Delsarte–Yudin and Cohn–Woo three-point bounds for 27 particles on the sphere S³ with the Gaussian core exp(−3r²)

N = 27 classical particles lie on the unit sphere in ℝ⁴, and r is the chord between two. The energy E sums exp(−3r²) over all 351 pairs, and E₀ is its minimum.

Bounds are rounded outwards (lower ones down, upper ones up). The percentages that pairs and triples leave or close come from the printed bounds, and shares of the slack are rounded so that they add up.

With t = x·y = 1 − r²/2, a pair has f(t) = exp(6t − 6). The zonal polynomials of S³ are P₁ = t, P₂ = (4t² − 1)/3, P₃ = 2t³ − t, P₄ = (16t⁴ − 12t² + 1)/5, P₅ = (16t⁵ − 16t³ + 3t)/3, P₆ = (64t⁶ − 80t⁴ + 24t² − 1)/7, … By the addition theorem, each structure factor S_k = 1 + (2/27) Σ_pairs P_k(t) is a sum of squares. For h = Σ c_k P_k,
E = 364.5 c₀ − 13.5 h(1) + Σ_pairs (f − h) + 13.5 Σ_(k≥1) c_k S_k,
so E₀ ≥ 364.5 c₀ − 13.5 h(1) if h ≤ f and c₁, c₂, … ≥ 0.

Where should h touch f? The uniform moments are ⟨t^j⟩ = 0, 1/4, 0, 1/8, 0, 5/64, … If S₁ to S_m vanished, a particle's 26 partners would have Σ t^j = 27⟨t^j⟩ − 1 = −1, 23/4, −1, 19/8, −1, 71/64, … up to j = m. Rule m, the Gauss or Radau quadrature for these sums, puts w partners at each root t of a polynomial. As f's derivatives are nonnegative, its Hermite interpolant there is an h ≤ f. Each has c_k ≥ 0, and proves E₀ ≥ 13.5 Σ w f. The last column is the rule's own 1 + Σ w P_(m+1)(t), which no real configuration can make negative. All entries are calculated from the unrounded t and w.
m | polynomial | t (w) | f(t) | lower bound | S_(m+1)
1 | 26t + 1 | −1/26 (26) | 0.001968 | 0.69 | −7.6
2 | (t + 1)(100t − 19) | −1 (4.99), 0.190 (21.01) | 6.144×10⁻⁶, 0.007750 | 2.19 | −7.7
3 | 88t² + 12t − 19 | −0.538 (12.18), 0.401 (13.82) | 9.836×10⁻⁵, 0.02756 | 5.15 | −3.2
4 | (t + 1)(114t² − 14t − 19) | −1 (1.61), −0.351 (13.27), 0.474 (11.12) | 6.144×10⁻⁶, 0.0003009, 0.04266 | 6.457 | −2.2
5 | 26t³ + 12t² − 9t − 2 | −0.779 (4.63), −0.193 (11.8), 0.511 (9.57) | 2.312×10⁻⁵, 0.0007773, 0.05313 | 6.990 | 0.89
At m = 6 the rule needs w = −8.1 at t = −1. Rule 5 has S₇ = 4.5, S₈ = 0.75, S₉ = −1.4, S₁₀ = 1.3, S₁₁ = 0.99. Imposing S_k ≥ 0 up to k = 20 gives 7.043.

For an explicit h of degree 5, round the nodes to −0.8, −0.8, −0.2, −0.2, 0.5, 0.5 (doubled where h is tangent). Calculated unrounded and shown to 5 decimals, f's divided differences are
order 0: 0.00002, 0.00002, 0.00075, 0.00075, 0.04979, 0.04979
order 1: 0.00012, 0.00121, 0.00448, 0.07006, 0.29872
order 2: 0.00181, 0.00545, 0.09368, 0.32666
order 3: 0.00606, 0.06787, 0.33283
order 4: 0.04755, 0.20381
order 5: 0.1202
h = 0.00002 + 0.00012(t + 0.8) + 0.00181(t + 0.8)² + 0.00606(t + 0.8)²(t + 0.2) + 0.04755(t + 0.8)²(t + 0.2)² + 0.1202(t + 0.8)²(t + 0.2)²(t − 0.5)
= 0.00173 + 0.0079t + 0.03462t² + 0.13962t³ + 0.22785t⁴ + 0.1202t⁵
= 0.03887 + 0.11528 P₁ + 0.15413 P₂ + 0.12991 P₃ + 0.0712 P₄ + 0.02254 P₅.
Here f − h = (t + 0.8)²(t + 0.2)²(t − 0.5)² f⁽⁶⁾(ξ)/720 ≥ 0, h(1) = 0.53193 and E₀ ≥ 6.98.

Could real particles follow rule 5? Call its shells A, B, C. The polynomials ℓ_a = Σ ℓ_ak P_k that are 1 on shell a and 0 on the others are 0.2002 − 0.4202 P₁ + 0.9925 P₂, 0.3588 − 0.6503 P₁ − 1.8182 P₂, 0.441 + 1.0706 P₁ + 0.8257 P₂. Sums of their products would be uniform averages, so a pair in shell c, at t, would carry 27 Σ ℓ_ak ℓ_bk P_k(t)/n_k − ℓ_a(1)δ_bc − ℓ_b(1)δ_ac triangles with the other sides a and b, where n_k = 1, 4, 9 counts harmonics. The table uses the unrounded t and ℓ, and takes each triangle on one of its sides.
ab on c | Gram determinant | count
AA on A | −1.767 | 0.015
AB on A | −0.486 | 0.035
AC on A | 0.145 | 3.583
BB on A | 0.26 | 5.972
BC on A | 0.249 | 5.79
CC on A | −0.536 | 0.198
BB on B | 0.873 | 4.332
BC on B | 0.702 | 4.121
CC on B | 0.34 | 3.177
CC on C | 0.484 | 4.559
The count is positive, although a negative determinant forbids the triangle, for AA on A, AB on A and CC on A.

For three distinct particles x, y, z let u = x·y, v = x·z, p = y·z − uv and q = (1 − u²)(1 − v²). The zonal polynomials of the azimuths about x become Q₀ = 1, Q₁ = p, Q₂ = (3p² − q)/2, Q₃ = (5p³ − 3pq)/2, Q₄ = (35p⁴ − 30p²q + 3q²)/8, Q₅ = (63p⁵ − 70p³q + 15pq²)/8, … Averaged over triples, M_k[i, j] = 25⟨u^i v^j Q_k⟩ + ⟨u^(i+j) (1 − u²)^k⟩ is positive semidefinite, by the same addition theorem, and the Gram determinant requires q ≥ p². A semidefinite program adds this up to total degree D, and interval arithmetic verifies its bound.
D | moments | nearest shells t (w) with w > 0.06, uncertified | lower bound | seconds
10 | 66 | −0.81 (3.6), −0.4 (5), −0.1 (8.2), 0.52 (9.2) | no gain | 0.5
12 | 101 | −0.81 (3.8), −0.36 (5.7), −0.09 (7.1), 0.21 (0.3), 0.52 (9.1) | 7.051 | 1.0
14 | 146 | …, −0.56 (1), −0.31 (6.4), −0.07 (5.7), 0.38 (0.8), 0.52 (8.6) | 7.068 | 3.5
16 | 203 | …, −0.34 (5.9), −0.19 (3.3), −0.01 (3.9), 0.4 (1), 0.53 (8.2) | 7.0902 | 12
At D = 16 the partners aren't all resolved into sharp shells. Each t is a group's mean, and the rms spread about the means is 0.04.

The best of 1000 numerical descents has, numerically, 6 kinds of site (6 + 6 + 6 + 6 + 2 + 1), with t from −0.911 to 0.660. Its verified energy gives 7.0902 ≤ E₀ ≤ 7.1790. Pairs alone leave 1.9% of the upper bound. Triples close 0% of that at D = 10, 5.9% at D = 12, 18.4% at D = 14 and 34.7% at D = 16, leaving 1.2%.

At D = 16 the gain over pairs (uncertified) falls to 13% without M₁, 30% without M₂, 28% without M₃, 67% without M₄ and 50% without M₅. It stays above 95% without any one of q ≥ p² and M₀. These tests don't cover the other constraints. S₁ to S₉ are 0, 0.00046, 0, 0.0046, 0, 1.4, 3.5, 0.50, 0.19 in the relaxed optimum (where 0 means under 10⁻⁴) and 5.0×10⁻⁶, 0.00069, 0.0043, 0.023, 0.0044, 1.6, 3.2, 0.58, 0.21 in the trial. On the trial, the certificate's slack comes from penalized triangles (23%), M₃ (19%), M₄ (18%), M₅ (15%), M₂ (11%), M₁ (6%) and smaller terms (8%).